Gap of a frustration-free condensate with 6 modes

N bosons with annihilators a, b, c, d, e, f have the Hamiltonian H/N, where H = B₁†B₁ + 3B₂†B₂ + 2B₃†B₃ + B₄†B₄ + B₅†B₅ + 3B₆†B₆ and
B₁ = ac − b²
B₂ = ae − bd
B₃ = af − d²
B₄ = be − cd
B₅ = bf − de
B₆ = cf − e²
Bound the least nonzero level Δ as N → ∞.

All bounds are rounded outwards (lower ones down, upper ones up). The percentage width comes from the printed bounds.

H is a sum of positive terms hᵢⱼ, one for each pair of particles. On monomials in the creation operators it acts by differentiation, and is an integer matrix. It conserves n(b) + 2n(c) + n(e) and n(b) + 2n(c) − n(d) − 2n(f). Two particles: H = [[1,−2], [−1,2]] on ac,b²; H = [[3,−3], [−3,3]] on ae,bd; H = [[2,−4], [−2,4]] on af,d²; H = [[1,−1], [−1,1]] on be,cd; H = [[1,−1], [−1,1]] on bf,de; H = [[3,−6], [−3,6]] on cf,e²; and H = 0 on any other pair. So a pair term has norm 9.

Upper bounds. A condensate φ on which every B vanishes has zero energy. Move one boson to an eigenvector of the weighted sum of ∇B∇Bᵀ/|φ|². That state is an eigenstate of H/N up to an error of order 1/√N, so each nonzero eigenvalue x is at least Δ. A search for condensates with low x gave these examples. By amplitudes a:b:c:d:e:f,
1:0:0:0:0:0 has [[0,0,0,0,0,0], [0,0,0,0,0,0], [0,0,1,0,0,0], [0,0,0,0,0,0], [0,0,0,0,3,0], [0,0,0,0,0,2]], x³(x − 1)(x − 2)(x − 3) = 0, so Δ ≤ 1.
0:0:1:0:0:0 has [[1,0,0,0,0,0], [0,0,0,0,0,0], [0,0,0,0,0,0], [0,0,0,1,0,0], [0,0,0,0,0,0], [0,0,0,0,0,3]], x³(x − 1)²(x − 3) = 0, so Δ ≤ 1.
0:0:0:0:0:1 has [[2,0,0,0,0,0], [0,1,0,0,0,0], [0,0,3,0,0,0], [0,0,0,0,0,0], [0,0,0,0,0,0], [0,0,0,0,0,0]], x³(x − 1)(x − 2)(x − 3) = 0, so Δ ≤ 1.
36:6:1:0:0:0 has [[1,−12,36,0,0,0], [−12,144,−432,0,0,0], [36,−432,1296,0,0,0], [0,0,0,109,−654,0], [0,0,0,−654,3924,0], [0,0,0,0,0,2631]]/1333, x³(1333x − 1441)(1333x − 2631)(1333x − 4033) = 0, so Δ ≤ 1.082.
36:0:0:6:0:1 has [[2,0,0,−24,0,72], [0,109,0,0,−654,0], [0,0,1335,0,0,0], [−24,0,0,288,0,−864], [0,−654,0,0,3924,0], [72,0,0,−864,0,2592]]/1333, x³(1333x − 1335)(1333x − 2882)(1333x − 4033) = 0, so Δ ≤ 1.002.
0:0:1:0:6:36 has [[2701,0,0,0,0,0], [0,1332,0,−222,0,0], [0,0,3888,0,−1296,108], [0,−222,0,37,0,0], [0,0,−1296,0,432,−36], [0,0,108,0,−36,3]]/1333, x³(1333x − 1369)(1333x − 2701)(1333x − 4323) = 0, so Δ ≤ 1.028.

Lower bounds. H² sums products of pair terms that coincide (≥ 0), share one particle (T) or are disjoint (R ≥ 0). If T + tR ≥ κH for n particles and some fixed t, averaging over the n-subsets of N particles gives T + tR(n − 3)/(N − 3) ≥ κH(N − 2)/(n − 2). For large N the left side is at most H², so Δ ≥ κ/(n − 2). For n = 3, κ is the least generalized eigenvalue away from the zero mode. On the classes of connected states on which H acts, leaving out repeated spectra:
a²c,ab²: H = [[2,−2], [−2,2]], T = [[2,−2], [−2,2]], κ = 1
a²e,abd: H = [[6,−3], [−6,3]], T = [[18,−9], [−18,9]], κ = 3
a²f,ad²: H = [[4,−4], [−4,4]], T = [[8,−8], [−8,8]], κ = 2
abc,b³: H = [[1,−6], [−1,6]], T = [[4,−24], [−4,24]], κ = 4
abe,acd,b²d: H = [[4,−1,−6], [−1,2,−2], [−3,−1,8]], T = [[15,2,−34], [2,2,−8], [−17,−4,42]], 7κ² − 42κ + 26 = 0, κ = (21 − √259)/7
abf,ade,bd²: H = [[3,−1,−4], [−1,4,−6], [−2,−3,10]], T = [[4,7,−22], [7,15,−44], [−11,−22,66]], 11κ² − 75κ + 11 = 0, κ = (75 − √5141)/22
ace,b²e,bcd: H = [[4,−2,−3], [−1,4,−1], [−3,−2,4]], T = [[6,−4,−4], [−2,10,−3], [−4,−6,7]], 7κ² − 28κ + 26 = 0, κ = (14 − √14)/7
acf,ae²,b²f,bde,cd²: H = [[6,−6,−2,0,−4], [−3,12,0,−3,0], [−1,0,4,−1,0], [0,−6,−2,5,−2], [−2,0,0,−1,6]], T = [[22,−54,−14,24,−24], [−27,90,12,−33,18], [−7,12,10,−7,6], [24,−66,−14,25,−18], [−12,18,6,−9,18]], 16κ⁴ − 205κ³ + 576κ² − 315κ − 216 = 0, κ = −0.3818
adf,d³: H = [[2,−12], [−2,12]], T = [[16,−96], [−16,96]], κ = 8
aef,bdf,d²e: H = [[5,−3,−4], [−3,4,−2], [−2,−1,6]], T = [[12,−5,−14], [−5,7,−4], [−7,−2,18]], 11κ² − 53κ + 59 = 0, κ = (53 − √213)/22
bcf,be²,cde: H = [[4,−6,−1], [−3,8,−1], [−1,−2,2]], T = [[6,−16,2], [−8,26,−5], [2,−10,3]], κ² − 4κ + 2 = 0, κ = 2 − √2
cef,e³: H = [[3,−18], [−3,18]], T = [[36,−216], [−36,216]], κ = 12
That proves nothing.
For n = 4, t = 1, κ is the least generalized eigenvalue away from the zero mode. On the worst classes of connected states on which H acts, leaving out repeated spectra:
a²cf,a²e²,ab²f,abde,acd²,b²d²: H = [[9,−6,−2,0,−4,0], [−3,18,0,−3,0,0], [−2,0,6,−1,0,−4], [0,−12,−2,8,−2,−12], [−4,0,0,−1,7,−2], [0,0,−2,−3,−1,18]], T + R = [[62,−108,−24,24,−40,16], [−54,252,12,−60,18,36], [−24,24,28,0,14,−60], [48,−240,0,100,−14,−228], [−40,36,14,−7,38,−32], [8,36,−30,−57,−16,268]], 209κ⁵ − 8354κ⁴ + 112970κ³ − 604396κ² + 1238712κ − 761040 = 0, κ = 1.0695
abef,acdf,ade²,b²df,bd²e,cd³: H = [[7,−1,−2,−6,−4,0], [−1,7,−6,−2,0,−12], [−1,−3,14,0,−6,0], [−3,−1,0,10,−2,0], [−2,0,−6,−2,13,−3], [0,−2,0,0,−1,15]], T + R = [[44,0,−8,−56,−32,24], [0,50,−70,−22,56,−192], [−4,−35,158,24,−122,54], [−28,−11,24,78,−30,18], [−16,28,−122,−30,154,−78], [4,−32,18,6,−26,174]], κ = 1.3415
So Δ ≥ 0.534.

Lower bounds on Δ as n grows. Knabe's version uses only the n-particle gap ε and the pair term's norm, and the other columns are κ/(n − 2):
n | largest matrix | gap ε of H ≥ | Knabe (ε − 9)/(n − 2) | t = 0 | t = 1 | t = 100 | seconds
3 | 5 | 3 | none | fails (≈ −0.38) | fails (≈ −0.38) | fails (≈ −0.38) | 0.05
4 | 6 | 4 | none | 0.224 | 0.534 | 17/20 | 0.2
5 | 9 | 5 | none | 0.534 | 0.802 | 0.911 | 0.4
7 | 18 | 7 | none | 0.807 | 0.948 | 0.959 | 0.8
10 | 40 | 10 | 1/8 | 0.925 | 0.981 | 0.981 | 2

So 0.981 ≤ Δ ≤ 1, a width of 1.9% of the upper bound. A worst state (uncertified) at n = 10, t = 100 has mean composition 79:3:8:10:<1:≈0%, against 100:0:0:0:0:0% for the nearest tied best condensate above.